A Delsarte–Yudin test of a regular simplex with 7 vertices with all antipodes as a ground state of 1/r² on S⁵

N = 14 classical particles lie on the unit sphere in ℝ⁶, and r is the chord between two. The energy E sums 1/r² over all 91 pairs, and E₀ is its minimum. The candidate is the vectors in ℝ⁷ with 1 entry 6 and 6 entries −1, normalized, in the hyperplane of zero sum, together with their negatives.

Bounds are rounded outwards (lower ones down, upper ones up). Unlike other decimals, differences from a bound (also as percentages) use its printed value.

Each has squared length 42. Moving j of the positive entries, in C(1, j) C(6, j) ways, lowers the dot product by 49j, so the inner product of the unit vectors is 1 − (7/6)j. The negatives repeat each count with the opposite sign.

With t = x·y = 1 − r²/2, a pair has f(t) = 1/(2 − 2t). The zonal polynomials of S⁵ are P₁ = t, P₂ = (6t² − 1)/5, P₃ = (8t³ − 3t)/5, P₄ = (80t⁴ − 48t² + 3)/35, … Decimals are calculated from unrounded values, and then rounded.
t | partners n | f | P₂ | P₃ | P₄
−1 | 1 | 1/4 | 1 | −1 | 1
−1/6 | 6 | 3/7 | −1/6 | 5/54 | 4/81
1/6 | 6 | 3/5 | −1/6 | −5/54 | 4/81
So E/N = ½ Σ n f = 899/280. The candidate's structure factors S_k = 1 + Σ n P_k are S₁ = 0, S₂ = 0, S₃ = 0, S₄ = 70/27, so it's a 3-design. Any configuration's S_k are sums of squares, and for h = Σ c_k P_k,
2E/N = 14c₀ − h(1) + Σ n (f − h) + Σ_(k≥1) c_k S_k.
A bound needs h ≤ f and c₁, c₂, … ≥ 0.

Interpolating f at its own −1, −1/6, −1/6, 1/6, 1/6 gives Newton coefficients 1/4, 3/14, 9/49, 54/245, 324/1225, and h = 59/98 + (171/245) P₁ + (687/1225) P₂ + (81/245) P₃ + (81/700) P₄. It proves E₀/N ≥ 3.0607, and misses the candidate by (c₄S₄)/2 ≈ 0.150.

In an ideal 3-design, the 13 partners would have Σt = −1, Σt² = 4/3, Σt³ = −1. Gauss quadrature puts them at the roots of 21t² + 15t − 1, that is at −0.7757, 0.0614, with weights 2.15, 10.85. Let h touch f nearby. The divided differences of f at −7/9, −7/9, 1/15, 1/15 are
order 0: 9/32, 9/32, 15/28, 15/28
order 1: 81/512, 135/448, 225/392
order 2: 1215/7168, 2025/6272
order 3: 18225/100352
Newton's products expand as
t + 7/9 = 7/9 + P₁
(t + 7/9)² = 125/162 + (14/9) P₁ + (5/6) P₂
(t + 7/9)²(t − 1/15) = 101/486 + (2839/3240) P₁ + (67/54) P₂ + (5/8) P₃
So h = 114969/200704 + (466443/802816) P₁ + (73575/200704) P₂ + (91125/802816) P₃. The slack f − h = (18225/100352)(t + 7/9)²(t − 1/15)²/(1 − t) is nonnegative on [−1, 1). Hence E₀/N ≥ (14c₀ − h(1))/2 = (14 × 114969/200704 − 183/112)/2, and
3.1928 ≤ E₀/N ≤ 3.2108.

These bounds differ by 0.0180, which is 1.6% of the 1.12 saved over random positions. Of the slack, 14.3% comes from t = −1, 53.1% from t = −1/6 and 32.6% from t = 1/6. The best of 100 numerical descents has the candidate's energy, to 0.01% of the gap, so its optimality is left open here.

Lower degrees give 3.01 (degree 1, contacts at −0.077) and 3.167 (degree 2, contacts at −1, 0.028).